A positive trion: a lower bound from the local energy, built term by term

Particles 1, 2 and 3 move with masses 2.5, 2.5 and 1 and charges 1, 1 and −1, and their centre of mass is at rest. The distances of 1 and 2 from 3 are a and b, and from each other u. Throughout, ∇² stands for Σ∇ᵢ²/mᵢ and ∇f·∇g for Σ∇ᵢf·∇ᵢg/mᵢ, summed over the moving particles. E is the ground-state energy. In units with ħ = 1, in which the Coulomb energy of unit charges at unit distance is 1,
  H = −∇²/2 + V, with V = −1/a − 1/b + 1/u.
A large variational calculation gives E ≈ −0.379609 (computed), and the continuum starts at −5/14. The task is to prove a lower bound without a basis set.

The configurations are |a − b| ≤ u ≤ a + b. The cosines of the triangle's angles at 1, 2 and 3 are c₁ = (a² + u² − b²)/(2au), c₂ = (b² + u² − a²)/(2bu) and c = (a² + b² − u²)/(2ab). The lowest state is unique and has no nodes, so it is a function of a, b and u that is symmetric in a and b. With Δ = ∇²,
  |∇a|² = 7/5, |∇b|² = 7/5, |∇u|² = 4/5, ∇a·∇b = c, ∇a·∇u = 2c₁/5, ∇b·∇u = 2c₂/5, Δa = 14/(5a), Δb = 14/(5b), Δu = 8/(5u).

The local energy of φ = exp(−S) is
  W = Hφ/φ = V + ΔS/2 − |∇S|²/2.
For any state ψ of this form, integration by parts gives ⟨ψ|H − W|ψ⟩ = ∫|∇ψ − ψ∇φ/φ|²/2 ≥ 0, so E ≥ inf W (Barta's inequality). Here S must be finite inside the region. It may have cusps, but no kink across a surface, which would add a delta function to W. W is concave in the coefficients of S, so optimizing them is a convex problem with one constraint for each configuration, and only a few constraints are active. Adding a multiple of f to S changes W at the rate Δf/2 − ∇S·∇f. It can raise the best bound by at most its coefficient times the sum of these rates, weighted by the active constraints' Lagrange multipliers. Limits are for ε → 0⁺. Where W diverges, the constraint is that its leading coefficient is not negative, and the rates are those of that coefficient. The rates use the printed coefficients. Multipliers and optimized values are only computed. The multipliers add up to 1, apart from those where W diverges, and negligible ones are left out. “Proved” means that W ≥ the bound, with its denominators cleared, was verified rigorously for all configurations by Bernstein subdivision. Proved bounds are rounded down, and the gaps and their percentages come from the bounds and E as printed.

Start with S = α(a + b) + βu, for which
  W = (7α − 5)/(5a) + (7α − 5)/(5b) + (4β + 5)/(5u) − 7α²/5 − 2β²/5 − α²c − 2αβc₁/5 − 2αβc₂/5.
With β = 0 and α = 0.72, E ≥ −1.25 is proved, which leaves a gap of 0.87 to the computed E.
At the optimum, the active constraints are:
  (1) a = 1/ε + 5, b = 5, u = 1/ε (particle 1 far away, in line on the same side of 3): W → −2.4α² − 0.4β² + 0.28α − 0.2, multiplier 1
  (2) a = 5 + ε, b = ε, u = 5 (particle 2 at 3, in line on the same side of 3): εW → 7α/5 − 1, multiplier 2.2
Constraint (1) lies on a = 1/ε + b, u = 1/ε, where
  W → (7α − 5)/(5b) − 7(12α/7 + 2β/7)²/10 − 12(α − β)²/35.

Each new term comes from a scan of simple ones, with constants sized from the variational wave function. Every candidate in turn is added, with all the coefficients roughly optimized, and one is picked by how much of the gap it closes, with a penalty for a long Δf. The other candidates shown are sampled afterwards, favouring those that gain, but leaving out any that beat it or nearly tie. Pairs of the candidates shown are tried too, though some may be skipped. A pair is kept only if it looks clearly better than those tried that include the term picked and have no tiny coefficient. The search also tries dropping a term that it added earlier, or changing any constant in it. These tries are reported only when they are adopted.

Round 1. About 110 candidates are tried for a term γf, including these:
  f = ab/(5 + a + b + u).
  f = (b − u)/(10 + a) + (a − u)/(10 + b).
  f = a²/(10 + a) + b²/(10 + b), Δf = 42/(5(10 + a)) − 42a/(5(10 + a)²) + 14a²/(5(10 + a)³) + 42/(5(10 + b)) − 42b/(5(10 + b)²) + 14b²/(5(10 + b)³).
  f = ab/(a + b), Δf = 2(7a⁴ + 5a³b + 5ab³ − 5abu² + 7b⁴)/(5ab(a + b)³).
With all the coefficients optimized again:
  f | rates at (1), (2) | weighted sum | best γ | bound
  ab/(5 + a + b + u) | −0.72, 0.47 | 0.31 | no gain (meaning under about 1% of what is left to gain)
  (b − u)/(10 + a) + (a − u)/(10 + b) | −0.087, 0.093 | 0.12 | no gain
  a²/(10 + a) + b²/(10 + b) | −2.5, 0 | −2.5 | −0.91 | −0.63
  ab/(a + b) | −1.4, 1.4 | 1.7 | 0.25 | −0.88
Keep a²/(10 + a) + b²/(10 + b), so that S = α(a + b) + βu + γ(a²/(10 + a) + b²/(10 + b)).
With γ = −0.9, β = 0.3 and α = 0.84, E ≥ −0.63 is proved, which leaves a gap of 0.25.
At the optimum, the active constraints are:
  (1) a = 4.1, b = 0.7, u = 3.4 (in line on the same side of 3): multiplier 0.76
  (2) a = 1/ε + 0.9, b = 0.9, u = 1/ε + 1.8 (particle 1 far away, in line on opposite sides of 3): multiplier 0.24
Constraint (2) lies on a = 1/ε + 0.5ℓ, b = 0.5ℓ, u = 1/ε + ℓ for some ℓ, where
  W → 2(7α − 5)/(5ℓ) + 21γ/(5(10 + 0.5ℓ)) − 21γℓ/(10(10 + 0.5ℓ)²) + 7γℓ²/(20(10 + 0.5ℓ)³) − 7(2α/7 + 2β/7 + γ − 5γℓ/(7(10 + 0.5ℓ)) + 5γℓ²/(28(10 + 0.5ℓ)²))²/10 − 12(α + β + γℓ/(10 + 0.5ℓ) − 0.25γℓ²/(10 + 0.5ℓ)²)²/35.

Round 2. About 110 candidates are tried for a term δf, including these:
  f = a²/(3 + a) + b²/(3 + b), Δf = 42/(5(3 + a)) − 42a/(5(3 + a)²) + 14a²/(5(3 + a)³) + 42/(5(3 + b)) − 42b/(5(3 + b)²) + 14b²/(5(3 + b)³).
  f = ln(50 + a²) + ln(50 + b²), Δf = 42/(5(50 + a²)) − 28a²/(5(50 + a²)²) + 42/(5(50 + b²)) − 28b²/(5(50 + b²)²).
  f = ab/(a + b + u), Δf = 14a/(5b(a + b + u)) + 14b/(5a(a + b + u)) + 2c/(a + b + u) − 2a(14 + 5c + 2c₂)/(5(a + b + u)²) − 8ab/(5u(a + b + u)²) − 2b(14 + 5c + 2c₁)/(5(a + b + u)²) + 4ab(9 + 5c + 2c₁ + 2c₂)/(5(a + b + u)³).
  f = a²/(1 + a) + b²/(1 + b), Δf = 42/(5(1 + a)) − 42a/(5(1 + a)²) + 14a²/(5(1 + a)³) + 42/(5(1 + b)) − 42b/(5(1 + b)²) + 14b²/(5(1 + b)³).
  f = ln(20 + a + b), Δf = 14/(5a(20 + a + b)) + 14/(5b(20 + a + b)) − 2(7 + 5c)/(5(20 + a + b)²).
With all the coefficients optimized again:
  f | rates at (1), (2) | weighted sum | best δ | bound
  a²/(3 + a) + b²/(3 + b) | −0.339, 1.04 | −0.0080 | no gain
  ln(50 + a²) + ln(50 + b²) | −0.072, 0.041 | −0.045 | −1.9 | −0.570
  ab/(a + b + u) | 0.27, 0.20 | 0.25 | 0.78 | −0.477
  a²/(1 + a) + b²/(1 + b) | −0.254, 1.15 | 0.083 | 0.21 | −0.609
  ln(20 + a + b) | −0.018, 0 | −0.014 | −8.6 | −0.562
Keep ab/(a + b + u), so that S = α(a + b) + βu + γ(a²/(10 + a) + b²/(10 + b)) + δab/(a + b + u).
With δ = 0.8, γ = −0.45, β = 0.2 and α = 0.463, E ≥ −0.48 is proved, which leaves a gap of 0.10.
At the optimum, the active constraints are:
  (1) a = 5.02, b = 1.15, u = 4.48 (56° apart as seen from 3): multiplier 0.83
  (2) a = 0.65, b = 0.65, u = 1.3 (in line on opposite sides of 3): multiplier 0.09
  (3) a = 1/ε + 1.5, b = 1.5, u = 1/ε + 3 (particle 1 far away, in line on opposite sides of 3): multiplier 0.08
Constraint (2) lies on a = 0.5u, b = 0.5u, where
  W = (28α + 4β + 2δ − 15)/(5u) + 42γ/(5(10 + 0.5u)) − 21γu/(5(10 + 0.5u)²) + 7γu²/(10(10 + 0.5u)³) − 7(2α/7 + 2β/7 + δ/28 + 2γu/(7(10 + 0.5u)) − γu²/(14(10 + 0.5u)²))²/10 − 12(α + β + δ/8 + γu/(10 + 0.5u) − γu²/(4(10 + 0.5u)²))²/35.

Round 3. About 110 candidates are tried for a term ηf, including these:
  f = ab/(a + b).
  f = au/(a + b + u) + bu/(a + b + u), Δf = 2(4a³b − 2a³u + 8a²b² − 2a²bu + 2a²u² + 4ab³ − 2ab²u + 2au³ − 2b³u + 2b²u² + 2bu³ + 5u⁴)/(5abu(a + b + u)²).
  f = au/(30 + a + u)² + bu/(30 + b + u)².
  f = u²/(5 + a + b)², Δf = 24/(5(5 + a + b)²) − 28u²/(5a(5 + a + b)³) − 28u²/(5b(5 + a + b)³) − 16u(c₁ + c₂)/(5(5 + a + b)³) + 12u²(7 + 5c)/(5(5 + a + b)⁴).
  f = u²/(2 + a + b)², Δf = 24/(5(2 + a + b)²) − 28u²/(5a(2 + a + b)³) − 28u²/(5b(2 + a + b)³) − 16u(c₁ + c₂)/(5(2 + a + b)³) + 12u²(7 + 5c)/(5(2 + a + b)⁴).
  f = (a − u)/(3 + a + u) + (b − u)/(3 + b + u).
  f = u²/(2 + u), Δf = 24/(5(2 + u)) − 24u/(5(2 + u)²) + 8u²/(5(2 + u)³).
With all the coefficients optimized again:
  f | rates at (1), (2), (3) | weighted sum | best η | bound
  ab/(a + b) | −0.083, 0.012, −0.19 | −0.083 | −0.34 | −0.457
  au/(a + b + u) + bu/(a + b + u) | −0.14, 0.95, 0.000080 | −0.031 | −0.18 | −0.473
  au/(30 + a + u)² + bu/(30 + b + u)² | −0.0012, 0.0050, 0 | −0.00055 | −19 | −0.470
  u²/(5 + a + b)² | 0.035, −0.041, 0 | 0.025 | 1.1 | −0.459
  u²/(2 + a + b)² | 0.097, −0.35, 0 | 0.049 | 0.40 | −0.468
  (a − u)/(3 + a + u) + (b − u)/(3 + b + u) | −0.055, 0.76, 0 | 0.023 | 0.56 | −0.468
  u²/(2 + u) | 0.062, 0.12, −0.47 | 0.025 | 0.10 | −0.476
Keep ab/(a + b), so that S = α(a + b) + βu + γ(a²/(10 + a) + b²/(10 + b)) + δab/(a + b + u) + ηab/(a + b).
With η = −0.3, δ = 1.3, γ = −0.4, β = 0.2 and α = 0.431, E ≥ −0.46 is proved, which leaves a gap of 0.080.
At the optimum, the active constraints are:
  (1) a = 6.42, b = 1.47, u = 5.03 (17° apart as seen from 3): multiplier 0.61
  (2) a = 593.93, b = 0.93, u = 594.86 (in line on opposite sides of 3): multiplier 0.34
  (3) a = 0.4, b = 0.4, u = 0.8 (in line on opposite sides of 3): multiplier 0.05

Round 4. About 110 candidates are tried for a term ζf, including these:
  f = u², Δf = 24/5. It makes ε²W → −8ζ²/5 at a = 1/ε + 5, b = 5, u = 1/ε, so ζ = 0.
  f = ln(30 + a + b + u), Δf = 14/(5a(30 + a + b + u)) + 14/(5b(30 + a + b + u)) + 8/(5u(30 + a + b + u)) − 2(9 + 5c + 2c₁ + 2c₂)/(5(30 + a + b + u)²).
  f = 1/(2 + a + b), Δf = −14/(5a(2 + a + b)²) − 14/(5b(2 + a + b)²) + 4(7 + 5c)/(5(2 + a + b)³).
  f = ab/(20 + a + b), Δf = 14a/(5b(20 + a + b)) + 14b/(5a(20 + a + b)) + 2c/(20 + a + b) − 2a(14 + 5c)/(5(20 + a + b)²) − 2b(14 + 5c)/(5(20 + a + b)²) + 4ab(7 + 5c)/(5(20 + a + b)³).
  f = (b − u)/(10 + a) + (a − u)/(10 + b).
  f = ln(50 + a²) + ln(50 + b²).
With all the coefficients optimized again:
  f | rates at (1), (2), (3) | weighted sum | best ζ | bound
  ln(30 + a + b + u) | −0.0214, 0.000485, 0.217 | −0.0020 | −2.3 | −0.453
  1/(2 + a + b) | 0.016, −0.0000029, −0.79 | −0.030 | −1.4 | −0.441
  ab/(20 + a + b) | −0.071, 0.44, 0.073 | 0.11 | 0.079 | −0.451
  (b − u)/(10 + a) + (a − u)/(10 + b) | −0.14, 0.11, 0.58 | −0.019 | −1.2 | −0.446
  ln(50 + a²) + ln(50 + b²) | −0.11, 0.045, 0.16 | −0.044 | −0.49 | −0.443
Keep 1/(2 + a + b), so that S = α(a + b) + βu + γ(a²/(10 + a) + b²/(10 + b)) + δab/(a + b + u) + ηab/(a + b) + ζ/(2 + a + b).
With ζ = −1.3, η = −0.3, δ = 1.46, γ = −0.24, β = 0.2 and α = 0.304, E ≥ −0.444 is proved, which leaves a gap of 0.064.

So far, S = 0.304(a + b) + 0.2u − 0.24(a²/(10 + a) + b²/(10 + b)) + 1.46ab/(a + b + u) − 0.3ab/(a + b) − 1.3/(2 + a + b)
gives E ≥ −0.444. The gap is 7.4% of the first one, and 290% of the binding energy. Optimized, all the terms give −0.441, and leaving out one that was added earlier would give:
  without a²/(10 + a) + b²/(10 + b): −0.470
  without ab/(a + b + u): −0.517
  without ab/(a + b): −0.466

The search went further. Those steps are left out, as each gained little or was not proved, but they did lead to a better bound. The best one proved is E ≥ −0.423, which leaves a gap of 0.043, and comes from
  S = 0.231(a + b) − 0.68u − 0.24(a²/(10 + a) + b²/(10 + b)) + 2.16ab/(a + b + u) − 0.66ab/(a + b) − 1.3/(2 + a + b) + 1.1u²/(2 + u) − 0.1u²/(2 + a + b) − 0.14 ln(50 + (a − b)²).